Two electrons in a row of four wells, in one dimension

Two electrons (ħ = m = 1) move in the continuum on the whole line, in the potential v(x) = −2 exp(−(x + 3.75)²/0.5625) − 2 exp(−(x + 1.25)²/0.5625) − 2.5 exp(−(x − 1.25)²/0.5625) − 3 exp(−(x − 3.75)²/0.5625). They have the softened Coulomb repulsion w(r) = 0.5/√(r² + 0.25). E is the lowest singlet, and E′ the lowest triplet.

Bounds, including those on v, orbital energies and Onsager's cost, are rounded outwards (lower ones down, upper ones up). Gaps come from the printed numbers.

Cutting the line at ±9 with Neumann conditions can only lower E, and v ≥ −0.001 outside. With one or two electrons out there, their repulsion dropped and the rest bounded as below, the energy is at least −1.722 − 0.001 = −1.723 or −2 × 0.001 = −0.002. So a lower bound for |x| < 9 holds on the whole line, up to −1.723.

Inside the cuts, orbitals 1 to 5 have energies of at least −1.722, −1.354, −1.087, −0.879, −0.037. Dropping w gives E ≥ −2 × 1.722 = −3.444.

Onsager: w is positive definite, so the two electrons with countercharges 0.1, 0.2, 0.5 and 0.9 at −3.75, −1.25, 1.25 and 3.75 have energy ≥ 0, self-terms included. In place of their repulsion, v gains 0.1w(|x + 3.75|) + 0.2w(|x + 1.25|) + 0.5w(|x − 1.25|) + 0.9w(|x − 3.75|), at a cost of ½(2 + 0.1² + 0.2² + 0.5² + 0.9²)w(0) + 0.57w(2.5) + 0.23w(5) + 0.09w(7.5) ≤ 1.696. The new levels inside the cuts give E ≥ −2 × 0.919 − 1.696 = −3.534, worse than dropping w.

A preliminary trial state gives E ≤ −2.93. Bazley's inequality w ≥ P[P(w + c)⁻¹P]⁻¹P − c holds for any projection P and shift c > 0. If P keeps the orbital products with energy under the cutoff −2.93 + c, all others stay at or above −2.93, and a finite matrix gives the bound. For the orbitals (1,1) alone, ⟨w⟩ ≈ 0.655 would become 1/1.140 − 0.3 ≈ 0.577 at c = 0.3. The cutoff −2.63 keeps (1,1), (1,2), (1,3) and (2,2), where 1/(w + 0.3) ≈ [[1.140, −0.245, −0.030, −0.089], [−0.245, 1.844, −0.157, 0.244], [−0.030, −0.157, 2.569, 0.021], [−0.089, 0.244, 0.021, 1.298]]. From unrounded entries and orbital energies, H becomes [[−2.838, 0.116, 0.017, 0.040], [0.116, −2.801, 0.037, −0.101], [0.017, 0.037, −2.717, −0.012], [0.040, −0.101, −0.012, −2.216]], which gives −2.951. The best trial state's main configurations in the first eight orbitals have these uncertified weights.
orbitals | energy | in that matrix's lowest state | in the best trial state
(1,2) | −1.722 − 1.354 = −3.076 | 0.4475 | 0.4970
(1,1) | −2 × 1.722 = −3.444 | 0.5334 | 0.4772
(2,2) | −2 × 1.354 = −2.708 | 0.0170 | 0.0189
(1,3) | −1.722 − 1.087 = −2.809 | 0.0021 | 0.0036
(1,5) | −1.722 − 0.037 = −1.759 | left out | 0.0011
(1,4) | −1.722 − 0.879 = −2.601 | left out | 0.0006
(2,3) | −1.354 − 1.087 = −2.441 | left out | 0.0005
all others | – | under 0.0005 | 0.0011

Rayleigh–Ritz with walls at ±9 gives upper bounds, and gaps are relative to w's effect, 0.505.
c | cutoff | Neumann states | lower | upper | gap | time
0.3 | −2.63 | 4 | −2.951 | −2.933 | 3.6% | 30 ms
1.5 | −1.43 | 14 | −2.9414 | −2.9369 | 0.89% | 30 ms
3 | 0.07 | 44 | −2.9399 | −2.9383 | 0.32% | 30 ms
10 | 7.07 | 239 | −2.939305 | −2.939225 | 0.016% | 80 ms
30 | 27.07 | 771 | −2.9392814 | −2.9392776 | 0.00075% | 0.65 s
With fewer states, Neumann cuts at ±4 give −3.447 inside but only −5.370 outside, and walls there give −2.277. Neumann cuts at ±6 give −2.943 inside and −1.725 outside, and walls there give −2.936. Altogether −2.9392814 ≤ E ≤ −2.9392776.

The same method encloses the other state.
state | bound without w (inside the cuts) | main orbitals and weight | lower | upper | minus E
lowest triplet | −3.076 | (1,2), 97% | −2.8779922 | −2.8779864 | [0.0612854, 0.0612950]

Other repulsions give:
w | E | E′ − E
0.05/√(r² + 0.25) | [−3.37888, −3.37887] | [0.32356, 0.32358]
0.125/√(r² + 0.25) | [−3.28484, −3.28483] | [0.25998, 0.26000]
0.25/√(r² + 0.25) | [−3.14167, −3.14165] | [0.16684, 0.16688]
0.75/√(r² + 0.25) | [−2.81477, −2.81476] | [0.02734, 0.02736]